Quantum Max Cut on a graph with 12 vertices and 18 edges

On 12 qubits, hᵢⱼ = (1 − SWAPᵢⱼ)/2 projects on a singlet. Bound the top eigenvalue λ of Σ hᵢⱼ over the 18 edges 1–2, 1–3, 2–3, 2–5, 3–4, 3–8, 4–5, 5–6, 5–8, 5–10, 6–7, 7–8, 8–9, 8–12, 9–10, 10–11, 10–12, 11–12.

Bounds are rounded outwards (lower ones down, upper ones up). Percentages come from the printed bounds, and the share of λ that the matching achieves is rounded down.

Any state's score bounds λ from below. A maximum cut, {1,3,5,7,9,11,12} | {2,4,6,8,10}, misses 1–3, 11–12, and scores 16/2 as a product state. Singlets on the matching 1–2, 3–4, 5–10, 6–7, 8–9, 11–12 leave 1/4 on the other edges, and score 6 + 12/4 = 9.

From above, a star of d edges has Σh ≤ (d+1)/2, so the positive parts of 2⟨h⟩ − 1 form a fractional matching. Its dual, yᵢ + yⱼ ≥ 1 with y = 1/2 on every vertex, gives λ ≤ (18 + 6)/2 = 12.

Squares of Hermitian operators are nonnegative, and expand by h² = h and {hᵢⱼ, hᵢₖ} = (hᵢⱼ + hᵢₖ − hⱼₖ)/2. Images are under (1 11)(2 12)(3 10)(4 9)(5 8)(6 7).
  (4 − 3h₃,₄ − 2h₃,₈)² = 16 − 12h₃,₄ − 9h₃,₈ − 3h₄,₈, weight 3, 2 images
  (4 − 3h₃,₄ − 2h₄,₅)² = 16 − 12h₃,₄ − 9h₄,₅ − 3h₃,₅, weight 3, 2 images
  (4 − 2h₂,₅ − (h₄,₅ + h₅,₆ + h₅,₈ + h₅,₁₀))² = 16 − 8h₂,₅ − 4.5(h₄,₅ + h₅,₆ + h₅,₈ + h₅,₁₀) − (h₂,₄ + h₂,₆ + h₂,₈ + h₂,₁₀) − 0.5(h₄,₆ + h₄,₈ + h₄,₁₀ + h₆,₈ + h₆,₁₀ + h₈,₁₀), weight 3, 2 images
  (10 − 5h₂,₅ − 3(h₄,₅ + h₅,₆ + h₅,₁₀) − 2h₅,₈)² = 100 − 47.5h₂,₅ − 31.5(h₄,₅ + h₅,₆ + h₅,₁₀) − 22h₅,₈ − 7.5(h₂,₄ + h₂,₆ + h₂,₁₀) − 5h₂,₈ − 4.5(h₄,₆ + h₄,₁₀ + h₆,₁₀) − 3(h₄,₈ + h₆,₈ + h₈,₁₀), weight 1, 2 images
  (4 − 2h₅,₆ − 3h₆,₇)² = 16 − 9h₅,₆ − 12h₆,₇ − 3h₅,₇, weight 3, 2 images
  (3 − 2(h₁,₂ + h₁,₃ + h₂,₃))² = 9 − 6(h₁,₂ + h₁,₃ + h₂,₃), weight 12, 2 images
The weighted sum is ≥ 0, with constant 2×3×16 + 2×3×16 + 2×3×16 + 2×100 + 2×3×16 + 2×12×9 = 800. Dropping non-edges, each coefficient of −h should reach 72:
  1–2, 11–12: 12×6 = 72
  1–3, 10–11: 12×6 = 72
  2–3, 10–12: 12×6 = 72
  2–5, 8–12: 3×8 + 47.5 = 71.5, short by 0.5 each
  3–4, 9–10: 2×3×12 = 72
  3–8, 5–10: 3×9 + 3×4.5 + 31.5 = 72
  4–5, 8–9: 3×9 + 3×4.5 + 31.5 = 72
  5–6, 7–8: 3×4.5 + 31.5 + 3×9 = 72
  5–8: 2×3×4.5 + 2×22 = 71, short by 1
  6–7: 2×3×12 = 72
Since h ≤ 1, λ ≤ (800 + 2)/72 < 11.1389.

Diagonalization certifies 10.39904 ≤ λ ≤ 10.39905. Measured from the lower end, the stars are 15% off and these squares 7.1%. At level k of a hierarchy, a semidefinite program finds the best sum of squares of degree-k polynomials in Paulis or swaps:
  Pauli level 1 (36 moments): λ ≤ 15.5035, 49% off
  swap level 1 (801 moments, 0.4 s): λ ≤ 10.5126, 1.1% off
  Pauli level 2 (801 moments, 1 s): λ ≤ 10.4380, 0.37% off
  swap level 1 plus products of two edges (2977 moments, 18 s): λ ≤ 10.39914, <0.001% off

Uncertified ⟨h⟩ at swap level 1 (in brackets, the top eigenstate), for one edge of each symmetry class: 0.83 (0.93) on 1–2, 0.22 (0.13) on 1–3, 0.41 (0.40) on 2–3, 0.54 (0.46) on 2–5, 0.83 (0.84) on 3–4, 0.56 (0.57) on 3–8, 0.59 (0.59) on 4–5, 0.58 (0.58) on 5–6, 0.54 (0.59) on 5–8, 0.84 (0.84) on 6–7. The relaxation puts 12.005 on the 36 pairs within {2…10}, where a total spin ≥ 1/2 allows (9 − 1)(9 + 3)/8 = 12. That constraint with its symmetry images gains almost nothing.

Total spin 6 scores 0. For each lower total spin S, the top eigenvalue, and its bound from swap level 1 with ⟨hS²⟩ = S(S+1)⟨h⟩ imposed:
  S = 5, irrep [11,1], dimension 12 − 1 = 11: 3.670; bound 3.671
  S = 4, irrep [10,2], dimension 66 − 12 = 54: 6.321; bound 6.438
  S = 3, irrep [9,3], dimension 220 − 66 = 154: 8.208; bound 8.446
  S = 2, irrep [8,4], dimension 495 − 220 = 275: 9.430; bound 9.691
  S = 1, irrep [7,5], dimension 792 − 495 = 297: 10.163; bound 10.358
  S = 0, irrep [6,6], dimension 924 − 792 = 132: 10.399; bound 10.499
Only S = 0 has a bound reaching λ.

By the printed squares alone, the matching achieves 9/11.1389 ≥ 80.7% of λ.